A one-dimensional cluster ABCD with contact forces

The real line holds one particle A of mass 5, one particle B of mass 1, one particle C of mass 5 and a fixed centre D. H = Σpᵢ²/2mᵢ + Σgᵢⱼδ(xᵢ − xⱼ) over six pairs (ħ = 1), where g(AB) = −1, g(AC) = −1, g(AD) = −1, g(BC) = 2, g(BD) = −4 and g(CD) = −1. Is ABCD stable, and where is the bottom E of its spectrum?

Decimal bounds, including those on the margin of stability, are rounded outwards (lower ones down, upper ones up). Percentages come from the printed bounds.

A pair of reduced mass μ has the cusp exp(−κ|x|), with κ = −μg: κ(AB) = 1 × 5/6 = 5/6, κ(AC) = 1 × 5/2 = 5/2, κ(AD) = 1 × 5 = 5, κ(BC) = −2 × 5/6 = −5/3, κ(BD) = 4 × 1 = 4 and κ(CD) = 1 × 5 = 5. So AB is bound at −½ × 5/6 × 1 = −5/12, AC is bound at −½ × 5/2 × 1 = −5/4, AD is bound at −½ × 5 × 1 = −5/2, BD is bound at −½ × 4 × 4 = −8 and CD is bound at −½ × 5 × 1 = −5/2.

Share each particle's kinetic energy equally among its attractive pairs (three for A, two for B, two for C), which then have reduced masses μ(AB) = 30/17, μ(AC) = 6, μ(AD) = 15, μ(BD) = 2 and μ(CD) = 10. Dropping the BC repulsion leaves E ≥ −Σμg²/2 = −1101/34 ≥ −32.3824.

Barta: E is at least the least Hψ/ψ of any positive ψ. The product ψ of the six cusps cancels every δ, and decays in each gap at the rate a = Σκ of the pairs spanning it. With vᵢ = −∂ᵢ ln ψ/mᵢ, the twelve orderings up to reflection have
ordering | a | v | Hψ/ψ = −Σ½mv² | probability
ABCD | 25/3, 59/6, 14 | −5/3, −3/2, −5/6, 0 | −353/36 | 0.0285
ABDC | 25/3, 59/6, 35/6 | −5/3, −3/2, 0, 7/6 | −413/36 | 0.0683
ACBD | 25/3, 55/6, 14 | −5/3, −1/6, −29/6, 0 | −673/36 | 0.0305
ACDB | 25/3, 55/6, 19/6 | −5/3, −1/6, 0, 19/6 | −433/36 | 0.1349
ADBC | 25/3, 37/3, 35/6 | −5/3, 0, 13/2, 7/6 | −1133/36 | 0.0544
ADCB | 25/3, 37/3, 19/6 | −5/3, 0, 11/6, 19/6 | −733/36 | 0.1003
BACD | 19/6, 59/6, 14 | −19/6, −4/3, −5/6, 0 | −403/36 | 0.0749
BADC | 19/6, 59/6, 35/6 | −19/6, −4/3, 0, 7/6 | −463/36 | 0.1797
BCAD | 19/6, 37/3, 14 | −19/6, −11/6, −1/3, 0 | −493/36 | 0.0597
BDAC | 19/6, 55/6, 35/6 | −19/6, 0, 2/3, 7/6 | −343/36 | 0.1928
CABD | 35/6, 55/6, 14 | −7/6, −2/3, −29/6, 0 | −583/36 | 0.0436
CBAD | 35/6, 37/3, 14 | −7/6, −13/2, −1/3, 0 | −893/36 | 0.0324
The least value, in ADBC, proves E ≥ −1133/36 ≥ −31.4723. The probabilities go as 1/Πa, and averaging with their unrounded values gives E ≤ −14.3252.

The v need not be a gradient. Squaring ∂ᵢ + mᵢvᵢ proves E ≥ −max Σ½mv² whenever the separation speeds of two neighbours, before and after their exchange, add up to at least −2g: 2 for AB, 2 for AC, 2 for AD, −4 for BC, 8 for BD and 2 for CD. The centre D keeps v = 0. The optimum rounds to this, with v reversed and negated in mirror images.
ordering | v | Σ½mv²
ABCD | −1.98, −1.97, −1.19, 0 | 15.2817
ABDC | −1.87, −3.15, 0, 0.81 | 15.34375
ACBD | −1.47, 0.4, −4.38, 0 | 15.39445
ACDB | −1.86, −0.23, 0, 3.62 | 15.33345
ADBC | −1.16, 0, 4.85, 0.3 | 15.35025
ADCB | −1.4, 0, 1.77, 2.32 | 15.42345
BACD | −3.59, −1.6, −1.02, 0 | 15.44505
BADC | −4.42, −1.14, 0, 0.98 | 15.4182
BCAD | −2.89, −2.02, −0.6, 0 | 15.27705
BDAC | −4.4, 0, 0.86, 1.23 | 15.31125
CABD | −1.39, −1.26, −3.6, 0 | 15.27925
CBAD | −0.31, −5.18, −0.84, 0 | 15.42045
In BADC, for instance, BA has 3.28 − 1.28 = 2 with ABDC, AD has 1.14 + 0.86 = 2 with BDAC and DC has 0.98 + 1.02 = 2 with BACD. Hence E ≥ −15.44505.

For an upper bound, let the rate in a gap depend freely on the two groups that it separates: a = 8 for A–BCD, 3.6 for B–ACD, 5.3 for C–ABD, 14.2 for D–ABC, 10.3 for AB–CD, 9.8 for AC–BD and 10.9 for AD–BC.
ordering | probability, rounded to sum to 1 | v | Σ½mv² | contacts Σga
ABCD | 0.0288 | −1.6, −2.3, −0.78, 0 | 10.57 | −8 + 20.6 − 14.2 = −1.6
ABDC | 0.0773 | −1.6, −2.3, 0, 1.06 | 11.85 | −8 − 41.2 − 5.3 = −54.5
ACBD | 0.0303 | −1.6, −0.36, −4.4, 0 | 16.40 | −8 + 19.6 − 56.8 = −45.2
ACDB | 0.1195 | −1.6, −0.36, 0, 3.6 | 13.20 | −8 − 9.8 − 14.4 = −32.2
ADBC | 0.0730 | −1.6, 0, 5.6, 1.06 | 24.89 | −8 − 43.6 + 10.6 = −41
ADCB | 0.1075 | −1.6, 0, 1.46, 3.6 | 18.21 | −8 − 10.9 + 7.2 = −11.7
BACD | 0.0641 | −3.6, −1.34, −0.78, 0 | 12.49 | −3.6 − 10.3 − 14.2 = −28.1
BADC | 0.1717 | −3.6, −1.34, 0, 1.06 | 13.78 | −3.6 − 10.3 − 5.3 = −19.2
BCAD | 0.0606 | −3.6, −1.46, −0.66, 0 | 12.90 | 7.2 − 10.9 − 14.2 = −17.9
BDAC | 0.1804 | −3.6, 0, 0.9, 1.06 | 11.31 | −14.4 − 9.8 − 5.3 = −29.5
CABD | 0.0457 | −1.06, −0.9, −4.4, 0 | 14.51 | −5.3 − 9.8 − 56.8 = −71.9
CBAD | 0.0411 | −1.06, −5.6, −0.66, 0 | 19.58 | 10.6 − 10.9 − 14.2 = −14.5
The unrounded entries give E ≤ −14.5873, and sums of 3, 8 and 24 such functions give −14.6497, −14.7167 and −14.7698 (1.1 s).

Against E ≤ −14.7698, relative gaps are 119% for shared kinetic energy, 113% for Barta and 4.0% for the unrounded v, whose bound is −15.3646 (30 ms). Dropping the BC repulsion lowers that to −19.301. Uncertified, the optimum's multipliers (and the trial state) give probability 0.154 (0.170) to BDAC, 0.160 (0.167) to BADC and 0.102 (0.112) to ACDB, the trial state's three likeliest orderings, while ⟨δ⟩ is 2.82 (2.65) for AB, 3.55 (3.69) for AC, 6.30 (6.35) for AD, 1.09 (1.66) for BC, 3.98 (3.81) for BD and 4.32 (4.81) for CD.

The same bound on the fragments gives thresholds of at least −13.1501 for C + ABD, −37/4 for AC + BD, at least −8.4500 for B + ACD, at least −8.1560 for A + BCD, −35/12 for AB + CD, −5/2 for AD + BC and at least −1.3559 for D + ABC. So ABCD is stable, by at least 1.6197, or about 11% of |E|.